Where Temple's bound loses for ¹A′, ³A′ and ³A″ in LiH₂³⁺ (isosceles triangle with apex angle 75°, R = 1.25 bohr)

Two electrons move in the continuum around fixed nuclei: Li and H(2) are each a distance R from H(1), at an angle of 75°, where R = 1.25. In atomic units Ĥ = h₁ + h₂ + 1/r₁₂, with h = −∇²/2 − 3/r_Li − 1/r_H(1) − 1/r_H(2). Energies omit the nuclear repulsion, 1/1.25 + 3/1.25 + 3/1.522 ≈ 5.171. The point group is Cs, with Li at (0.50, 0, 0), H(1) at (−0.60, −0.61, 0) and H(2) at (−0.90, 0.61, 0). In each of the sectors ¹A′ (totally symmetric), ³A′ and ³A″ (transforming like z), the levels are E₀ ≤ E₁ ≤ …, with each multiplet counted once. How is a trial function's residual spread over kinetic energy, and what does weighting it gain?

Bounds are rounded outwards (lower ones and ρ down, upper ones up), and gaps and percentages come from the printed numbers. Gaps, w and w·m are rounded up, and shares of ‖r‖² down.

Certified lower bounds on the levels of h include −5.993 (1a′), −3.186 (2a′), −2.530 (3a′), −2.307 (1a″), −2.001 (4a′), −1.369 (2a″) and −1.278 (3a″). Their sums bound the levels of Ĥ, as the repulsion is positive. Bazley's projection, 1/r₁₂ ≥ (Q r₁₂ Q)⁻¹ with Q spanned by the pairs of 39 orbitals, restores part of it:

sector | some low configurations without repulsion | Bazley's E₀ ≥ | Bazley's E₁ ≥
¹A′ | (1a′)² −11.986, 1a′ 2a′ −9.179, 1a′ 3a′ −8.523 | −10.420 | −8.315
³A′ | 1a′ 2a′ −9.179, 1a′ 3a′ −8.523, 1a′ 4a′ −7.994 | −8.463 | −7.820
³A″ | 1a′ 1a″ −8.300, 1a′ 2a″ −7.362, 1a′ 3a″ −7.271 | −7.595 | −6.897

For a normalized ψ of K symmetrized correlated Gaussians, λ = ⟨Ĥ⟩ is an upper bound and r = (Ĥ − λ)ψ is the residual. If λ < ρ ≤ E₁, then (Ĥ − E₀)(Ĥ − ρ) ≥ 0, which gives Temple's E₀ ≥ λ − ‖r‖²/(ρ − λ). Even with half its kinetic energy, h is certified to stay above −11. So with T the electrons' kinetic energy and any s > 0, Ĥ + c ≥ (T + s)/2 for c = 22 + s/2. Dividing the product by Ĥ + c discounts the residual's short wavelengths, and gives the weighted bound E₀ ≥ λ − μ(ρ + c)/(ρ − λ) for a certified μ ≥ 2⟨r|(T + s)⁻¹|r⟩. Both norms are rounded up far enough to cover the rounding of λ.

Both norms come from m(t) = ⟨r|exp(−tT)|r⟩, in which kinetic energies above about 1/t are damped: ‖r‖² = m(0), and μ must be at least 2∫exp(−st)m(t)dt over t > 0. That integrand is convex, so trapezoids overestimate it, and any μ ≥ Σ w·m will do. The weight w is exp(−st) times the lengths of the intervals beside t, with 2/s for the unbounded one. Each sector's first table has m for several bases, and that sum for the largest, all rounded up. Its second compares some smaller bases' gaps with their error, estimated by the height δ of their λ above the best one.

¹A′ has ρ = −8.315, s = 5 and c = 24.5:

t | m, K = 16 | m, K = 64 | m, K = 256 | w | w·m
0 | 7.86 | 1.32 | 0.307 | 1.00×10⁻⁶ | 3.07×10⁻⁷
1×10⁻⁶ | not computed | not computed | 0.00962 | 5.00×10⁻⁶ | 4.81×10⁻⁸
5×10⁻⁶ | not computed | 0.178 | 0.00246 | 1.90×10⁻⁵ | 4.68×10⁻⁸
2×10⁻⁵ | not computed | 0.0828 | 0.000913 | 9.50×10⁻⁵ | 8.68×10⁻⁸
0.0001 | 1.66 | 0.0355 | 0.000363 | 0.000480 | 1.75×10⁻⁷
0.0005 | 0.518 | 0.0110 | 0.000137 | 0.00190 | 2.61×10⁻⁷
0.002 | 0.200 | 0.00334 | 5.33×10⁻⁵ | 0.00941 | 5.02×10⁻⁷
0.01 | 0.0570 | 0.000894 | 1.38×10⁻⁵ | 0.0457 | 6.31×10⁻⁷
0.05 | 0.0117 | 0.000177 | 2.16×10⁻⁶ | 0.148 | 3.20×10⁻⁷
0.2 | 0.00176 | 2.36×10⁻⁵ | 2.53×10⁻⁷ | 0.203 | 5.14×10⁻⁸

The sum is at most 2.43×10⁻⁶. With μ = 2.43×10⁻⁶ and λ = −10.2833542 the gap is 2.43×10⁻⁶·16.185/1.9683542 ≤ 0.0000200, against Temple's 0.307/1.9683542 ≤ 0.156. So E₀ ∈ [−10.2833742, −10.2833542].

K | λ | δ | ‖r‖² | μ | Temple gap/δ | weighted gap/δ
1 | −9.487 | 0.796 | 39.4 | 1.35 | 42 | 23
2 | −10.067 | 0.216 | 35.4 | 0.414 | 94 | 18
4 | −10.215 | 0.0684 | 22.9 | 0.129 | 176 | 16
8 | −10.262 | 0.0214 | 13.4 | 0.0379 | 322 | 15
16 | −10.2792 | 0.00415 | 7.86 | 0.00915 | 964 | 18

³A′ has ρ = −7.82, s = 5 and c = 24.5:

t | m, K = 16 | m, K = 64 | m, K = 256 | w | w·m
0 | 6.06 | 1.52 | 0.398 | 1.00×10⁻⁶ | 3.98×10⁻⁷
1×10⁻⁶ | not computed | not computed | 0.0508 | 5.00×10⁻⁶ | 2.54×10⁻⁷
5×10⁻⁶ | not computed | not computed | 0.0155 | 1.90×10⁻⁵ | 2.95×10⁻⁷
2×10⁻⁵ | not computed | 0.248 | 0.00533 | 9.50×10⁻⁵ | 5.07×10⁻⁷
0.0001 | not computed | 0.109 | 0.00183 | 0.000480 | 8.79×10⁻⁷
0.0005 | 1.06 | 0.0343 | 0.000566 | 0.00190 | 1.08×10⁻⁶
0.002 | 0.570 | 0.0127 | 0.000214 | 0.00941 | 2.02×10⁻⁶
0.01 | 0.164 | 0.00336 | 6.10×10⁻⁵ | 0.0457 | 2.79×10⁻⁶
0.05 | 0.0297 | 0.000725 | 1.09×10⁻⁵ | 0.148 | 1.62×10⁻⁶
0.2 | 0.00477 | 0.000112 | 1.37×10⁻⁶ | 0.203 | 2.79×10⁻⁷

The sum is at most 1.02×10⁻⁵. With μ = 1.02×10⁻⁵ and λ = −8.445845 the gap is 1.02×10⁻⁵·16.68/0.625845 ≤ 0.000272, against Temple's 0.398/0.625845 ≤ 0.636. So E₀ ∈ [−8.446117, −8.445845].

K | λ | δ | ‖r‖² | μ | Temple gap/δ | weighted gap/δ
2 | −8.172 | 0.274 | 25.7 | 0.402 | 266 | 70
4 | −8.302 | 0.144 | 18.5 | 0.165 | 267 | 40
8 | −8.398 | 0.0478 | 11.5 | 0.0746 | 416 | 45
16 | −8.434 | 0.0118 | 6.06 | 0.0233 | 836 | 54

³A″ has ρ = −6.897, s = 5 and c = 24.5:

t | m, K = 16 | m, K = 64 | m, K = 256 | w | w·m
0 | 3.78 | 1.15 | 0.453 | 5.00×10⁻⁶ | 2.27×10⁻⁶
5×10⁻⁶ | not computed | not computed | 0.0186 | 2.00×10⁻⁵ | 3.72×10⁻⁷
2×10⁻⁵ | not computed | 0.0836 | 0.00880 | 9.50×10⁻⁵ | 8.36×10⁻⁷
0.0001 | 0.577 | 0.0380 | 0.00362 | 0.000480 | 1.74×10⁻⁶
0.0005 | 0.249 | 0.0155 | 0.00137 | 0.00190 | 2.61×10⁻⁶
0.002 | 0.124 | 0.00547 | 0.000552 | 0.00941 | 5.20×10⁻⁶
0.01 | 0.0515 | 0.00173 | 0.000164 | 0.0457 | 7.50×10⁻⁶
0.05 | 0.0129 | 0.000470 | 3.62×10⁻⁵ | 0.148 | 5.36×10⁻⁶
0.2 | 0.00194 | 8.90×10⁻⁵ | 5.81×10⁻⁶ | 0.203 | 1.18×10⁻⁶

The sum is at most 2.71×10⁻⁵. With μ = 2.71×10⁻⁵ and λ = −7.577739 the gap is 2.71×10⁻⁵·17.603/0.680739 ≤ 0.000701, against Temple's 0.453/0.680739 ≤ 0.666. So E₀ ∈ [−7.578440, −7.577739].

K | λ | δ | ‖r‖² | μ | Temple gap/δ | weighted gap/δ
2 | −7.386 | 0.192 | 22.2 | 0.316 | 236 | 59
4 | −7.520 | 0.0577 | 15.9 | 0.0945 | 442 | 46
8 | −7.560 | 0.0177 | 8.79 | 0.0272 | 749 | 41

At most 2.72 m(t) of ‖r‖² can lie at kinetic energies T < 1/t, so the rest lies higher. That share is shown for the largest basis, using a lower bound on its ‖r‖². The table also gives the factors by which the error and the two norms fall as K grows, and the enclosure's width relative to the ionization energy (the ion's ground energy, from a separate trial function, less this level's upper bound: −5.986 + 10.283 = 4.297 for ¹A′, −5.986 + 8.445 = 2.459 for ³A′, −5.986 + 7.577 = 1.591 for ³A″).

sector | share of ‖r‖² | K | δ falls by | μ by | ‖r‖² by | width | seconds for the largest basis
¹A′ | 1 − 2.72·0.00962/0.306 ≥ 91% at T > 1000000 | 4 → 16 | 16 | 14 | 2.9 | 0.00047% | 30
³A′ | 1 − 2.72·0.0155/0.397 ≥ 89% at T > 200000 | 4 → 16 | 12 | 7.1 | 3.1 | 0.011% | 30
³A″ | 1 − 2.72·0.0186/0.452 ≥ 88% at T > 200000 | 2 → 8 | 11 | 12 | 2.5 | 0.044% | 47